Bounds from closed walks for the Hubbard model on a chain with four-rings and four sites per cell at n = 1

Spin-½ electrons move on an infinite one-dimensional lattice with sites A, B, C and D in each cell. Each cell's bonds, with the far end's cell offset in brackets, are of four types:
  α: A–C, B–C, with t = 1
  β: A–B(1), with t = 1
  γ: C–C(1), with t = 1
  δ: C–D, with t = 2
Coordination numbers are 2 for A and B, 5 for C, and 1 for D.

  H = −Σ_bonds t T_ij + Σ_sites U d_i,

with T_ij = Σ_σ (c†_iσ c_jσ + h.c.), n_i = n_i↑ + n_i↓ and d_i = n_i↑ n_i↓. Here U = 2. There is n = 1 electron per site, and e is the ground-state energy per site. What do closed walks prove about e and ⟨d⟩?

Bounds are rounded outwards (lower ones down, upper ones up). Gaps come from the printed bounds, as does the percentage after “at least”, which is rounded down.

The Langer–Mattis bound. The lattice is bipartite, so averaging over particle–hole conjugation makes every ⟨n_iσ⟩ = ½. Then b_iσ = (2n_i,−σ − 1)c_iσ has {b, b†} = 1 and ⟨{c, b†}⟩ = 0, so c and b obey Pauli's principle as two orbitals would. Since d = (c†b + b†c)/4 + n_σ/2, H is quadratic in them apart from U/4 per site, and a level ε of the hopping matrix gives the block [[ε, 0.25], [0.25, 0]] for each spin. Filling the negative levels gives
  e ≥ 0.5 − avg √(ε² + 0.25),
where avg is the mean over that matrix's spectrum. The Fermi sea in a staggered magnetic field ±Δ has ⟨d_i⟩ = ¼ − m_i², m_i being its staggered shift of ⟨n_i↑⟩. With |U|m² ≥ 2Δm − Δ²/|U|,
  e ≤ 0.5 + Δ²/2 − avg √(ε² + Δ²).

At wave number k the levels solve ε⁴ + (2 cos k)ε³ − 7ε² + 4 = 0. Let w count the walks of j steps to each site, weighted by the product of their t. Then Σw², averaged over the start, is M_2j = avg ε^2j.
  From A (and likewise B), by j:
    1: 1 on C, B(1). Σw² = 2.
    2: 2 on A, D, C(1); 1 on C(−1), B. Σw² = 14.
    3: 10 on C; 4 on B(1), D(1); 2 on A(−1), D(−1), A(1), C(2); 1 on C(−2), B(−1). Σw² = 150.
    4: 26 on C(1); 20 on D; 18 on C(−1); 14 on A; 12 on B; 4 on B(2), D(2); 2 on A(−2), D(−2), A(2), C(3); 1 on C(−3), B(−2). Σw² = 1790.
    5: 110 on C; 52 on D(1); 42 on C(2); 40 on B(1); 36 on D(−1); 30 on A(−1), A(1); 26 on C(−2); 20 on B(−1); 4 on B(3), D(3); 2 on A(−3), D(−3), A(3), C(4); 1 on C(−4), B(−3). Σw² = 22390.
  From C, by j:
    1: 2 on D; 1 on C(−1), A, B, C(1). Σw² = 8.
    2: 8 on C; 2 on A(−1), D(−1), B(1), D(1); 1 on C(−2), B(−1), A(1), C(2). Σw² = 84.
    3: 16 on C(−1), D, C(1); 10 on A, B; 2 on A(−2), D(−2), B(2), D(2); 1 on C(−3), B(−2), A(2), C(3). Σw² = 988.
    4: 84 on C; 32 on D(−1), D(1); 26 on A(−1), B(1); 24 on C(−2), C(2); 18 on B(−1), A(1); 2 on A(−3), D(−3), B(3), D(3); 1 on C(−4), B(−3), A(3), C(4). Σw² = 12276.
    5: 216 on C(−1), C(1); 168 on D; 110 on A, B; 48 on D(−2), D(2); 42 on A(−2), B(2); 32 on C(−3), C(3); 26 on B(−2), A(2); 2 on A(−4), D(−4), B(4), D(4); 1 on C(−5), B(−4), A(4), C(5). Σw² = 157292.
  From D, by j:
    1: 2 on C. Σw² = 4.
    2: 4 on D; 2 on C(−1), A, B, C(1). Σw² = 32.
    3: 16 on C; 4 on A(−1), D(−1), B(1), D(1); 2 on C(−2), B(−1), A(1), C(2). Σw² = 336.
    4: 32 on C(−1), D, C(1); 20 on A, B; 4 on A(−2), D(−2), B(2), D(2); 2 on C(−3), B(−2), A(2), C(3). Σw² = 3952.
    5: 168 on C; 64 on D(−1), D(1); 52 on A(−1), B(1); 48 on C(−2), C(2); 36 on B(−1), A(1); 4 on A(−3), D(−3), B(3), D(3); 2 on C(−4), B(−3), A(3), C(4). Σw² = 49104.
    6: 432 on C(−1), C(1); 336 on D; 220 on A, B; 96 on D(−2), D(2); 84 on A(−2), B(2); 64 on C(−3), C(3); 52 on B(−2), A(2); 4 on A(−4), D(−4), B(4), D(4); 2 on C(−5), B(−4), A(4), C(5). Σw² = 629168.
Carried on to j = 6, this gives M_2 = (2 × 2 + 8 + 4)/4 = 4, M_4 = (2 × 14 + 84 + 32)/4 = 36, M_6 = (2 × 150 + 988 + 336)/4 = 406, M_8 = (2 × 1790 + 12276 + 3952)/4 = 4952, M_10 = 62794 and M_12 = 814980.

In x = ε², the square root has negative even derivatives and positive odd ones. So Gauss's quadrature overestimates its mean, and Radau's, with an extra node at x = 0, underestimates it.
  One Gauss node, at M_2: e ≥ 0.5 − √(4 + 0.25) ≥ −1.5616.
  One Radau node, at M_4/M_2 = 9 with weight M_2²/M_4 = 4/9, and Δ = 0.6: 0.5 + 0.18 − (5/9) × 0.6 − (4/9)√(9 + 0.36) gives e ≤ −1.0130.
More nodes are zeros of the orthogonal polynomials P_(j+1) = εP_j − a_j P_(j−1), with a_j = 4, 5, 4.1, 1119/410, 212915/45879, ≈2.4912. Numbers marked ≈ are rounded from exact fractions, which the later steps use. An equation with ≈ has rounded coefficients, and the nodes solve the exact one. Each sum is of weight × square root, and its bound is certified from unrounded values.
  Gauss, to M_6: 10x² − 131x + 164 = 0 at 1.40194 and 11.69806; 0.74767 × 1.28528 + 0.25233 × 3.45660 ≈ 1.83317, so e ≥ −1.3332.
  Radau, to M_8, Δ = 0.48: 82x² − 1298x + 3359 = 0 at 3.25867 and 12.57060; 0.33313 × 0.48000 + 0.47068 × 1.86791 + 0.19619 × 3.57785 ≈ 1.74103, so e ≤ −1.1258.
  Gauss, to M_10: 1119x³ − 22906x² + 113867x − 85166 = 0 at 0.90563, 6.36870 and 13.19573; 0.62229 × 1.07500 + 0.22670 × 2.57268 + 0.15101 × 3.66684 ≈ 1.80592, so e ≥ −1.3060.
  Radau, to M_12, Δ = 0.36: x³ − 22.961x² + 141.19x − 178.16 ≈ 0 at 1.694098, 7.821064 and 13.446066; 0.190818 × 0.360000 + 0.500350 × 1.350444 + 0.177817 × 2.819692 + 0.131015 × 3.684517 ≈ 1.728505, so e ≤ −1.1637.
Walks of 16 steps give −1.3006 ≤ e ≤ −1.1831, and of 24 steps give −1.2993 ≤ e ≤ −1.1985, and of 32 steps give −1.2992 ≤ e ≤ −1.2009, in <0.1 s. By Radau's rule the lower formula is at most −1.2990.

Anderson's bound instead spreads one cell of H − μN over equivalent terms of an operator h on the sites A0 C0 D0 B1 C1 D1, numbered from 1, and takes its lowest level over all particle numbers. Sites are named by position, so B1 is site B of cell 1. The best weights, at μ = 1, round to
  h = −2(T_12 + T_45)/2 − T_14 − T_25 − 2(T_23 + T_56)/2 + 4(d_1 + d_4)/2 + 2(d_2 + d_5)/2 + 2(d_3 + d_6)/2 − 2(n_1 + n_4)/2 − (n_2 + n_5)/2 − (n_3 + n_6)/2.
With 0, 1, 2, … electrons the lowest levels are about 0.00, −2.95, −5.66, −6.88, −7.99, −8.83, −9.484, −8.83, −7.99, −6.88, −5.66, −2.95, 0.00. The proved minimum gives e ≥ [−9.4840 + 1 × 4]/4 = −1.3710.
Below, U varies, and the best bounds' gap is relative to |upper bound|.
U | Langer–Mattis | cluster | upper bound | gap
0.5 | −1.5834 | −1.6814 | −1.5757 | 0.49%
1 | −1.4774 | −1.5694 | −1.4508 | 1.8%
2 | −1.2992 | −1.3710 | −1.2009 | 8.2%
4 | −1.0411 | −1.0654 | −0.8053 | 29%
8 | −0.7343 | −0.7034 | −0.4661 | 51%
The cluster is better at U = 8. At large U the two formulas tend to −8/|U| and −4/|U|.

At U = 2, a matrix-product state of bond dimension 100 improves the upper bound to −1.2754, so at least 75% of the gap between the two 32-step bounds lies on the upper side. Thus −1.2992 ≤ e ≤ −1.2754. The lower bound comes from walks of 32 steps, by a separate certificate that is not shown. Since e is concave in U with slope ⟨d⟩, the chord to U = 4 gives ⟨d⟩ ≥ (−1.0411 + 1.2754)/2 ≥ 0.117, and that to U = 1 gives ⟨d⟩ ≤ (−1.2754 + 1.4774)/1 ≤ 0.202. Uncertified, the 32-step lower bound's slope is 0.159, and the best trial state has 0.178.